# A lower bound from local energies: 7 electrons in 5 orbitals of CH₂=CHCH₂···H···Cl with H1 1.10 Å from C2 and 2.57 Å from Cl

The reacting complex CH₂=CHCH₂···H···Cl, with H1 1.10 Å from C2 and 2.57 Å from Cl, in a straight line. We keep 7 electrons in 5 atom-centred combinations of ROHF/6-31G* orbitals of the doublet, and freeze the other 34. They are 1 = s(H1), 2 = sp(C2→H1), 3 = p(Cl), 4 = p′(Cl), 5 = p′′(Cl). Only the Coulomb integrals (pp|qq) and the larger exchange integrals (pq|pq) are kept, and the mean field of the others is included in h. Off-diagonal elements of h that are smaller than 30 millihartree are dropped.

H = Σ h_pq E_pq + ½ Σ (pq|rs) (E_pq E_rs − δ_qr E_ps), where E_pq = a†_p↑ a_q↑ + a†_p↓ a_q↓. It is defined by these rounded integrals, in units of 5 millihartree, with h_pq = h_qp and (pq|rs) = (qp|rs) = (rs|pq). Any others are zero.
h11 = −384, h22 = −341, h33 = −551, h44 = −551, h55 = −561, h12 = −81, h15 = 11
(11|11) = 164, (11|22) = 98, (11|33) = 42, (11|44) = 42, (11|55) = 46, (22|22) = 157, (22|33) = 30, (22|44) = 30, (22|55) = 32, (33|33) = 106, (33|44) = 94, (33|55) = 96, (44|44) = 106, (44|55) = 96, (55|55) = 109
(34|34) = 6, (35|35) = 6, (45|45) = 6

Proved bounds are rounded outwards, and the gaps between them come from the printed numbers. Means, estimates and other approximate numbers below are rounded one at a time, so a list of them can miss its exact total in the last digit, and one that shows as zero may just be small. The bounds and gains that are used to compare choices come from unrounded coefficients, so a proof with rounded ones can differ from them. Choices that are combined are tuned again together, so their gains do not simply add.

The aim is to bound the lowest energy E with four up and three down electrons from below, using only a guess at the sizes of the ground state's amplitudes.

## A trial state

For an upper bound use a Gutzwiller state ψ. Start from the determinant with these molecular orbitals, given as unnormalized combinations of orbitals 1 to 5:
two electrons in each of (8, 10, 0, 0, −1), (0, 0, 1, 0, 0) and (0, 0, 0, 1, 0)
one up electron in (0, 1, 0, 0, 10)
Expand it in occupations of the original orbitals, and multiply each term by g_p for every doubly occupied p, with g = (0.95, 0.75, 1, 1, 0.8).
Let z1 be the number of electrons in orbital 1 minus one, m1 its up electrons minus its down electrons, and so on. Summing exactly over the determinants of ψ gives, after rounding,
⟨z⟩ ≈ (−0.09, 0.09, 1.00, 1.00, 0.00)
⟨z²⟩ ≈ (0.42, 0.42, 1.00, 1.00, 0.01)
The off-diagonal elements of h contribute −160.373 to its energy and the rest of H −2053.218, both rounded up, so E ≤ −2213.59.

## One square for each pair of determinants

Choose any positive number u_I for each determinant I. If H connects I and J by the element t, take the vector v = u_J |I⟩ ± u_I |J⟩, with the sign of t. The nonnegative operator |t| v v†/(u_I u_J) has that same element, and has |t| u_J/u_I and |t| u_I/u_J on its diagonal. Subtracting one of these for every such pair leaves a diagonal operator, with the values
e_I = H_II − Σ_J |H_IJ| u_J/u_I, summed over J ≠ I.
So E is at least the lowest of these local energies, which is Barta's inequality. The off-diagonal elements of H are the h_pq, for an electron that moves between p and q, and the exchange integrals (pq|pq), for two opposite spins that change places or a pair that moves. Measure the local energies from −2078, the lowest H_II, and write a determinant by what each orbital holds.

Taking every u = 1 gives Gershgorin's bound.

The lowest local energies are those of these determinants, and of any with the same sum:
|↓↑22↑⟩: 0 − 2·81 − 2·11 = −184
|↑↓22↑⟩: 0 − 2·81 = −162
|↑↓2↑2⟩: 3 − 2·81 − 11 = −170
So E ≥ −2078 − 184 = −2262. The mean local energy, weighted by u², is about 57.60.
That mean is the energy of u itself when the signs are ignored, so no choice of u can give a bound above it.

## Improving the guess

Raising u for a determinant raises its own local energy and lowers its neighbours'. So u should grow where the local energy is lowest. Take u to be a product of factors g^f, like a Jastrow factor, where each f is a simple function of the occupations. These are the families to try:
- each orbital's charge: z1, z2, z3, z4, z5
- Gutzwiller factors: z1², z2², z3², z4², z5²
- each orbital's spin: m1, m2, m3, m4, m5
- spins across the strong hops: m1 m2
- charges across the strong hops: z1 z2
- both ends of a strong hop charged: z1² z2²
- other pairs of charges: z1 z3, z1 z5, z3 z4, z3 z5, z4 z5
- other coupled spins: m1 m5, m3 m4, m3 m5, m4 m5
A family is promising if it accounts for much of the variation in the local energy. So each round shows the share of its variance, weighted by u², that a least-squares fit gains from the family. But the bound depends only on the lowest local energies, so a family helps only if it tells those determinants from their neighbours. The last column is the lowest local energy with that family added, when all the g are tuned to make it highest (computed, not proved). We take the best by that column, for up to four rounds. After each choice we tune the g with a preference for values near 1, round them, and then adjust them in steps of 0.01 to raise the bound. That preference, as well as the rounding, can leave the bound below the value in the table.

## Round 1

| family | share of the variance | lowest local energy |
| --- | --- | --- |
| each orbital's charge | 80% | −184.0 |
| Gutzwiller factors | 40% | −164.6 |
| each orbital's spin | 1% | −176.1 |
| spins across the strong hops | 10% | −163.4 |
| charges across the strong hops | 70% | −166.0 |
| both ends of a strong hop charged | 25% | −166.0 |
| other pairs of charges | 43% | −180.1 |
| other coupled spins | 3% | −172.6 |

Take spins across the strong hops. Tuning, rounding and adjusting the g gives
u = 0.89^(m1 m2)

The lowest local energies are those of these determinants, and of any with the same sum, where the ratios are shown rounded:
|↓↑22↑⟩: 0 − 184·0.89 ≈ −163.76
|0222↑⟩: 40 − 162·1.1236 − 11·1.0000 ≈ −153.02
|022↑2⟩: 41 − 162·1.1236 − 22·1.0000 ≈ −163.02
So E ≥ −2078 − 163.76 = −2241.76. The mean local energy, weighted by u², is about 51.72.

## Round 2

| family | share of the variance | lowest local energy |
| --- | --- | --- |
| each orbital's charge | 71% | −152.0 |
| Gutzwiller factors | 28% | −153.2 |
| each orbital's spin | 6% | −159.9 |
| charges across the strong hops | 71% | −146.3 |
| both ends of a strong hop charged | 19% | −146.3 |
| other pairs of charges | 37% | −151.8 |
| other coupled spins | 3% | −158.7 |

Take charges across the strong hops. Tuning, rounding and adjusting the g gives
u = 0.15^(m1 m2) · 0.17^(z1 z2)

The lowest local energies are those of these determinants, and of any with the same sum, where the ratios are shown rounded:
|↑↑22↓⟩: 0 − 22·6.6667 ≈ −146.67
|↓↑22↑⟩: 0 − 162·0.88235 − 22·0.15000 ≈ −146.24
|022↑2⟩: 41 − 162·1.13333 − 22·0.17000 ≈ −146.34
So E ≥ −2078 − 146.67 = −2224.67. The mean local energy, weighted by u², is about −124.96.

## Round 3

| family | share of the variance | lowest local energy |
| --- | --- | --- |
| each orbital's charge | 20% | −138.0 |
| Gutzwiller factors | 2% | −145.1 |
| each orbital's spin | 0% | −145.0 |
| both ends of a strong hop charged | 1% | −146.3 |
| other pairs of charges | 19% | −139.8 |
| other coupled spins | 0% | −145.4 |

Take each orbital's charge. Tuning, rounding and adjusting the g gives
u = 0.16^(m1 m2) · 0.19^(z1 z2) · 0.94^(z1) · 1.02^(z2) · 0.96^(z5)

The lowest local energies are those of these determinants, and of any with the same sum, where the ratios are shown rounded:
|↓↑22↑⟩: 0 − 81·0.91377 − 81·0.77606 − 11·0.16340 − 11·0.15667 ≈ −140.40
|0222↑⟩: 40 − 162·1.09436 − 11·0.18604 ≈ −139.33
|022↑2⟩: 41 − 162·1.0944 − 22·0.1860 ≈ −140.38
So E ≥ −2078 − 140.4 = −2218.4. The mean local energy, weighted by u², is about −125.14.

## Round 4

| family | share of the variance | lowest local energy |
| --- | --- | --- |
| Gutzwiller factors | 2% | −136.3 |
| each orbital's spin | 2% | −136.7 |
| both ends of a strong hop charged | 1% | −138.0 |
| other pairs of charges | 1% | −137.7 |
| other coupled spins | 0% | −136.9 |

Take Gutzwiller factors. Tuning, rounding and adjusting the g gives
u = 0.17^(m1 m2) · 0.19^(z1 z2) · 0.82^(z1) · 0.92^(z2) · 1.33^(z5) · 1.03^(z1²) · 0.9^(z2²) · 0.55^(z5²)

The lowest local energies are those of these determinants, and of any with the same sum, where the ratios are shown rounded:
|↓↑22↑⟩: 0 − 81·0.9306 − 81·0.7393 − 11·0.1562 − 11·0.0594 ≈ −137.63
|022↑2⟩: 41 − 162·1.07461 − 22·0.20678 ≈ −137.64
|2022↑⟩: 85 − 162·1.3527 − 11·0.1646 ≈ −135.95
So E ≥ −2078 − 137.64 = −2215.64. The mean local energy, weighted by u², is about −126.87.

## Where the slack is

The bound is about 2.05 below the upper bound. In ψ the squares account for 0.23 of that, and local energies above the lowest for 1.82. A perfect u would give about −2213.70 (computed, not proved), which is the lowest energy if every off-diagonal element of H is made negative. That is E itself, to these digits, so the fermions' signs cost nothing here.

## Result

So −2215.64 ≤ E ≤ −2213.59 is proved for this Hamiltonian. The window is 2.05 wide (about 10 millihartree). Diagonalizing in floating point gives E ≈ −2213.70, which isn't part of the proof.

# The same method for 7 electrons in 5 orbitals of CH₂=CHCH₂···H···Cl with H1 1.21 Å from C2 and 1.67 Å from Cl

The reacting complex CH₂=CHCH₂···H···Cl, with H1 1.21 Å from C2 and 1.67 Å from Cl, in a straight line. We keep 7 electrons in 5 atom-centred combinations of ROHF/6-31G* orbitals of the doublet, and freeze the other 34. They are 1 = s(H1), 2 = sp(C2), 3 = p(Cl), 4 = p′(Cl), 5 = p′′(Cl). Only the Coulomb integrals (pp|qq) and the larger exchange integrals (pq|pq) are kept, and the mean field of the others is included in h. Off-diagonal elements of h that are smaller than 30 millihartree are dropped.

H = Σ h_pq E_pq + ½ Σ (pq|rs) (E_pq E_rs − δ_qr E_ps), where E_pq = a†_p↑ a_q↑ + a†_p↓ a_q↓. It is defined by these rounded integrals, in units of 5 millihartree, with h_pq = h_qp and (pq|rs) = (qp|rs) = (rs|pq). Any others are zero.
h11 = −477, h22 = −373, h33 = −590, h44 = −575, h55 = −575, h12 = −74, h13 = 42
(11|11) = 172, (11|22) = 94, (11|33) = 68, (11|44) = 59, (11|55) = 59, (22|22) = 147, (22|33) = 43, (22|44) = 39, (22|55) = 39, (33|33) = 109, (33|44) = 95, (33|55) = 95, (44|44) = 105, (44|55) = 94, (55|55) = 105
(34|34) = 6, (35|35) = 6, (45|45) = 6

The aim is to bound the lowest energy E with four up and three down electrons from below, using only a guess at the sizes of the ground state's amplitudes.

## A trial state

For an upper bound use a Gutzwiller state ψ. Start from the determinant with these molecular orbitals, given as unnormalized combinations of orbitals 1 to 5:
two electrons in each of (1, 1, −1, 0, 0), (0, 0, 0, 1, 0) and (0, 0, 0, 0, 1)
one up electron in (1, 3, 5, 0, 0)
Expand it in occupations of the original orbitals, and multiply each term by g_p for every doubly occupied p, with g = (0.9, 0.7, 0.6, 1, 1).
Summing exactly over the determinants of ψ gives, after rounding,
⟨z⟩ ≈ (−0.11, −0.04, 0.15, 1.00, 1.00)
⟨z²⟩ ≈ (0.42, 0.37, 0.20, 1.00, 1.00)
The off-diagonal elements of h contribute −163.12 to its energy and the rest of H −2175.23, both rounded up, so E ≤ −2338.35.

## One square for each pair of determinants

The off-diagonal elements of H are the h_pq, for an electron that moves between p and q, and the exchange integrals (pq|pq), for two opposite spins that change places or a pair that moves. Measure the local energies from −2201, the lowest H_II, and write a determinant by what each orbital holds.

Taking every u = 1 gives Gershgorin's bound.

The lowest local energies are those of these determinants, and of any with the same sum:
|↓↑↑22⟩: 0 − 2·74 − 2·42 = −232
|↑↓22↑⟩: 4 − 2·74 − 42 = −186
|0222↑⟩: 51 − 2·74 − 2·42 = −181
So E ≥ −2201 − 232 = −2433. The mean local energy, weighted by u², is about 18.82.

## Improving the guess

Take u to be a product of factors g^f, like a Jastrow factor, where each f is a simple function of the occupations. These are the families to try:
- each orbital's charge: z1, z2, z3, z4, z5
- Gutzwiller factors: z1², z2², z3², z4², z5²
- each orbital's spin: m1, m2, m3, m4, m5
- spins across the strong hops: m1 m2, m1 m3
- charges across the strong hops: z1 z2, z1 z3
- both ends of a strong hop charged: z1² z2², z1² z3²
- other pairs of charges: z1 z4, z1 z5, z3 z4, z3 z5, z4 z5
- other coupled spins: m3 m4, m3 m5, m4 m5
The last column is the lowest local energy with that family added, when all the g are tuned to make it highest (computed, not proved).

## Round 1

| family | share of the variance | lowest local energy |
| --- | --- | --- |
| each orbital's charge | 82% | −232.0 |
| Gutzwiller factors | 40% | −207.9 |
| each orbital's spin | 1% | −205.4 |
| spins across the strong hops | 13% | −195.0 |
| charges across the strong hops | 70% | −210.2 |
| both ends of a strong hop charged | 23% | −210.2 |
| other pairs of charges | 47% | −232.0 |
| other coupled spins | 4% | −232.0 |

Take spins across the strong hops. Tuning, rounding and adjusting the g gives
u = 1.05^(m1 m2) · 0.8^(m1 m3)

The lowest local energies are those of these determinants, and of any with the same sum, where the ratios are shown rounded:
|↓↑↑22⟩: 0 − 232·0.84 ≈ −194.88
|↑↓22↑⟩: 4 − 190·1.05 ≈ −195.50
|0222↑⟩: 51 − 148·0.95238 − 84·1.25000 ≈ −194.95
So E ≥ −2201 − 195.5 = −2396.5. The mean local energy, weighted by u², is about 16.66.

## Round 2

| family | share of the variance | lowest local energy |
| --- | --- | --- |
| each orbital's charge | 77% | −169.8 |
| Gutzwiller factors | 33% | −173.7 |
| each orbital's spin | 8% | −193.1 |
| charges across the strong hops | 69% | −151.7 |
| both ends of a strong hop charged | 19% | −158.2 |
| other pairs of charges | 43% | −179.2 |
| other coupled spins | 2% | −195.0 |

Take charges across the strong hops. Tuning, rounding and adjusting the g gives
u = 0.55^(m1 m2) · 0.83^(m1 m3) · 0.64^(z1 z2) · 0.83^(z1 z3)

The lowest local energies are those of these determinants, and of any with the same sum, where the ratios are shown rounded:
|↑↓↑22⟩: 0 − 148·1.0354 ≈ −153.24
|↑↑↓22⟩: 0 − 84·1.8182 ≈ −152.73
|0↑222⟩: 9 − 42·1.818 − 74·0.830 − 42·0.550 ≈ −151.88
So E ≥ −2201 − 153.24 = −2354.24. The mean local energy, weighted by u², is about −66.22.

## Round 3

| family | share of the variance | lowest local energy |
| --- | --- | --- |
| each orbital's charge | 15% | −146.9 |
| Gutzwiller factors | 15% | −148.4 |
| each orbital's spin | 2% | −151.7 |
| both ends of a strong hop charged | 9% | −151.7 |
| other pairs of charges | 8% | −148.1 |
| other coupled spins | 0% | −151.7 |

Take each orbital's charge. Tuning, rounding and adjusting the g gives
u = 0.56^(m1 m2) · 0.83^(m1 m3) · 0.68^(z1 z2) · 0.86^(z1 z3) · 0.94^(z1) · 0.99^(z2) · 1.09^(z3)

The lowest local energies are those of these determinants, and of any with the same sum, where the ratios are shown rounded:
|↓↑↑22⟩: 0 − 74·0.7199 − 74·0.6490 − 42·0.6267 − 42·0.4661 ≈ −147.20
|↑↓↑22⟩: 0 − 74·1.045 − 74·0.942 ≈ −147.04
|0222↑⟩: 51 − 148·0.99154 − 84·0.60762 ≈ −146.79
So E ≥ −2201 − 147.2 = −2348.2. The mean local energy, weighted by u², is about −68.11.

## Round 4

| family | share of the variance | lowest local energy |
| --- | --- | --- |
| Gutzwiller factors | 5% | −137.7 |
| each orbital's spin | 1% | −144.7 |
| both ends of a strong hop charged | 4% | −146.9 |
| other pairs of charges | 2% | −144.7 |
| other coupled spins | 0% | −146.9 |

Take Gutzwiller factors. Tuning, rounding and adjusting the g gives
u = 0.5^(m1 m2) · 0.87^(m1 m3) · 0.54^(z1 z2) · 0.84^(z1 z3) · 0.74^(z1) · 0.77^(z2) · 1.1^(z3) · 1.25^(z4) · 1.25^(z5) · 0.99^(z1²) · 0.89^(z2²) · 0.73^(z3²)

The lowest local energies are those of these determinants, and of any with the same sum, where the ratios are shown rounded:
|↓↑↑22⟩: 0 − 74·0.73855 − 74·0.68212 − 42·0.55633 − 42·0.25177 ≈ −139.07
|↑↓↑22⟩: 0 − 74·0.976 − 74·0.901 ≈ −138.90
|0↑222⟩: 9 − 42·1.7975 − 74·0.7257 − 42·0.4494 ≈ −139.07
So E ≥ −2201 − 139.08 = −2340.08. The mean local energy, weighted by u², is about −114.64.

## Where the slack is

The bound is about 1.73 below the upper bound. In ψ the squares account for 0.44 of that, and local energies above the lowest for 1.28. Rounding accounts for the remaining 0.01. A perfect u would give about −2338.51 (computed, not proved), which is the lowest energy if every off-diagonal element of H is made negative. That is E itself, to these digits, so the fermions' signs cost nothing here.

## Result

So −2340.08 ≤ E ≤ −2338.35 is proved for this Hamiltonian. The window is 1.73 wide (about 8.7 millihartree). Diagonalizing in floating point gives E ≈ −2338.51, which isn't part of the proof.

# The same method for 7 electrons in 5 orbitals of CH₂=CHCH₂···H···Cl with H1 1.32 Å from C2 and 1.51 Å from Cl

The reacting complex CH₂=CHCH₂···H···Cl, with H1 1.32 Å from C2 and 1.51 Å from Cl, in a straight line. We keep 7 electrons in 5 atom-centred combinations of ROHF/6-31G* orbitals of the doublet, and freeze the other 34. They are 1 = s(H1), 2 = sp(C2), 3 = p(Cl), 4 = p′(Cl), 5 = p′′(Cl). Only the Coulomb integrals (pp|qq) and the larger exchange integrals (pq|pq) are kept, and the mean field of the others is included in h. Off-diagonal elements of h that are smaller than 30 millihartree are dropped.

H = Σ h_pq E_pq + ½ Σ (pq|rs) (E_pq E_rs − δ_qr E_ps), where E_pq = a†_p↑ a_q↑ + a†_p↓ a_q↓. It is defined by these rounded integrals, in units of 5 millihartree, with h_pq = h_qp and (pq|rs) = (qp|rs) = (rs|pq). Any others are zero.
h11 = −496, h22 = −356, h33 = −606, h44 = −578, h55 = −578, h12 = −63, h13 = 53
(11|11) = 172, (11|22) = 86, (11|33) = 78, (11|44) = 63, (11|55) = 63, (22|22) = 130, (22|33) = 44, (22|44) = 39, (22|55) = 39, (33|33) = 114, (33|44) = 96, (33|55) = 96, (44|44) = 104, (44|55) = 93, (55|55) = 104
(34|34) = 7, (35|35) = 7, (45|45) = 6

The aim is to bound the lowest energy E with four up and three down electrons from below, using only a guess at the sizes of the ground state's amplitudes.

## A trial state

For an upper bound use a Gutzwiller state ψ. Start from the determinant with these molecular orbitals, given as unnormalized combinations of orbitals 1 to 5:
two electrons in each of (−8, −7, 10, 0, 0), (0, 0, 0, 1, 0) and (0, 0, 0, 0, 1)
one up electron in (6, 20, 19, 0, 0)
Expand it in occupations of the original orbitals, and multiply each term by g_p for every doubly occupied p, with g = (0.95, 0.65, 0.65, 1, 1).
Summing exactly over the determinants of ψ gives, after rounding,
⟨z⟩ ≈ (−0.15, −0.08, 0.24, 1.00, 1.00)
⟨z²⟩ ≈ (0.45, 0.30, 0.33, 1.00, 1.00)
The off-diagonal elements of h contribute −156.468 to its energy and the rest of H −2193.625, both rounded up, so E ≤ −2350.09.

## One square for each pair of determinants

The off-diagonal elements of H are the h_pq, for an electron that moves between p and q, and the exchange integrals (pq|pq), for two opposite spins that change places or a pair that moves. Measure the local energies from −2216, the lowest H_II, and write a determinant by what each orbital holds.

Taking every u = 1 gives Gershgorin's bound.

The lowest local energies are those of these determinants, and of any with the same sum:
|↓↑↑22⟩: 0 − 2·63 − 2·53 = −232
|↑↓22↑⟩: 7 − 2·63 − 53 = −172
|0222↑⟩: 51 − 2·63 − 2·53 = −181
So E ≥ −2216 − 232 = −2448. The mean local energy, weighted by u², is about 13.54.

## Improving the guess

Take u to be a product of factors g^f, like a Jastrow factor, where each f is a simple function of the occupations. These are the families to try:
- each orbital's charge: z1, z2, z3, z4, z5
- Gutzwiller factors: z1², z2², z3², z4², z5²
- each orbital's spin: m1, m2, m3, m4, m5
- spins across the strong hops: m1 m2, m1 m3
- charges across the strong hops: z1 z2, z1 z3
- both ends of a strong hop charged: z1² z2², z1² z3²
- other pairs of charges: z1 z4, z1 z5, z3 z4, z3 z5, z4 z5
- other coupled spins: m3 m4, m3 m5, m4 m5
The last column is the lowest local energy with that family added, when all the g are tuned to make it highest (computed, not proved).

## Round 1

| family | share of the variance | lowest local energy |
| --- | --- | --- |
| each orbital's charge | 84% | −232.0 |
| Gutzwiller factors | 40% | −207.9 |
| each orbital's spin | 1% | −197.5 |
| spins across the strong hops | 13% | −198.7 |
| charges across the strong hops | 69% | −215.6 |
| both ends of a strong hop charged | 23% | −215.6 |
| other pairs of charges | 48% | −232.0 |
| other coupled spins | 4% | −232.0 |

Take each orbital's spin. Tuning, rounding and adjusting the g gives
u = 0.88^(m1) · 0.9^(m2) · 1.26^(m3)

The lowest local energies are those of these determinants, and of any with the same sum, where the ratios are shown rounded:
|↓↑↑22⟩: 0 − 126·0.9778 − 106·0.6984 ≈ −197.23
|↑↓22↑⟩: 7 − 126·1.0227 − 53·1.4318 ≈ −197.75
|0222↑⟩: 51 − 53·1.4318 − 63·1.0227 − 63·0.9778 − 53·0.6984 ≈ −187.93
So E ≥ −2216 − 197.75 = −2413.75. The mean local energy, weighted by u², is about 20.99.

## Round 2

| family | share of the variance | lowest local energy |
| --- | --- | --- |
| each orbital's charge | 86% | −186.8 |
| Gutzwiller factors | 44% | −180.8 |
| spins across the strong hops | 23% | −189.1 |
| charges across the strong hops | 68% | −184.9 |
| both ends of a strong hop charged | 23% | −192.1 |
| other pairs of charges | 51% | −192.9 |
| other coupled spins | 12% | −181.2 |

Take Gutzwiller factors. Tuning, rounding and adjusting the g gives
u = 0.81^(m1) · 1.07^(m2) · 1.13^(m3) · 0.71^(z1²) · 1.33^(z2²) · 1.69^(z3²)

The lowest local energies are those of these determinants, and of any with the same sum, where the ratios are shown rounded:
|↓↑↑22⟩: 0 − 106·0.86011 − 126·0.71484 ≈ −181.24
|↑↓22↑⟩: 7 − 126·1.2474 − 53·0.5861 ≈ −181.24
|0222↑⟩: 51 − 63·1.3989 − 53·1.1626 − 63·0.8017 − 53·0.5974 ≈ −180.92
So E ≥ −2216 − 181.25 = −2397.25. The mean local energy, weighted by u², is about 11.74.

## Round 3

| family | share of the variance | lowest local energy |
| --- | --- | --- |
| each orbital's charge | 53% | −160.7 |
| spins across the strong hops | 1% | −171.5 |
| charges across the strong hops | 60% | −151.3 |
| both ends of a strong hop charged | 0% | −159.4 |
| other pairs of charges | 29% | −172.6 |
| other coupled spins | 1% | −176.7 |

Take charges across the strong hops. Tuning, rounding and adjusting the g gives
u = 0.72^(m1) · 0.88^(m2) · 1.03^(m3) · 1.25^(m4) · 1.25^(m5) · 0.64^(z1²) · 0.61^(z2²) · 1.27^(z3²) · 0.51^(z1 z2) · 0.82^(z1 z3)

The lowest local energies are those of these determinants, and of any with the same sum, where the ratios are shown rounded:
|↓↑↑22⟩: 0 − 126·0.6263 − 106·0.6929 ≈ −152.36
|0↑222⟩: 2 − 53·1.4432 − 63·0.6395 − 53·0.7052 ≈ −152.15
|↑↓22↑⟩: 7 − 63·1.141 − 63·0.767 − 53·0.721 ≈ −151.42
So E ≥ −2216 − 152.37 = −2368.37. The mean local energy, weighted by u², is about −66.71.

## Round 4

| family | share of the variance | lowest local energy |
| --- | --- | --- |
| each orbital's charge | 11% | −139.0 |
| spins across the strong hops | 7% | −148.4 |
| both ends of a strong hop charged | 4% | −149.5 |
| other pairs of charges | 9% | −139.0 |
| other coupled spins | 5% | −148.9 |

Take each orbital's charge. Tuning, rounding and adjusting the g gives
u = 0.71^(m1) · 0.82^(m2) · 1.04^(m3) · 1.28^(m4) · 1.28^(m5) · 0.64^(z1²) · 0.62^(z2²) · 0.93^(z3²) · 0.54^(z1 z2) · 0.78^(z1 z3) · 0.73^(z1) · 0.73^(z2) · 1.08^(z3) · 1.32^(z4) · 1.32^(z5)

The lowest local energies are those of these determinants, and of any with the same sum, where the ratios are shown rounded:
|↓↑↑22⟩: 0 − 126·0.63624 − 53·0.77072 − 53·0.35212 ≈ −139.68
|0↑222⟩: 2 − 53·1.2975 − 63·0.6543 − 53·0.6047 ≈ −140.04
|↑2↓2↑⟩: 124 − 53·3.06232 − 63·1.19219 − 53·0.40798 − 7·0.66016 ≈ −139.65
So E ≥ −2216 − 140.04 = −2356.04. The mean local energy, weighted by u², is about −100.56.

## Where the slack is

The bound is about 5.95 below the upper bound. In ψ the squares account for 1.24 of that, and local energies above the lowest for 4.70. Rounding accounts for the remaining 0.01. A perfect u would give about −2350.14 (computed, not proved), which is the lowest energy if every off-diagonal element of H is made negative. That is E itself, to these digits, so the fermions' signs cost nothing here.

## Result

So −2356.04 ≤ E ≤ −2350.09 is proved for this Hamiltonian. The window is 5.95 wide (about 30 millihartree). Diagonalizing in floating point gives E ≈ −2350.14, which isn't part of the proof.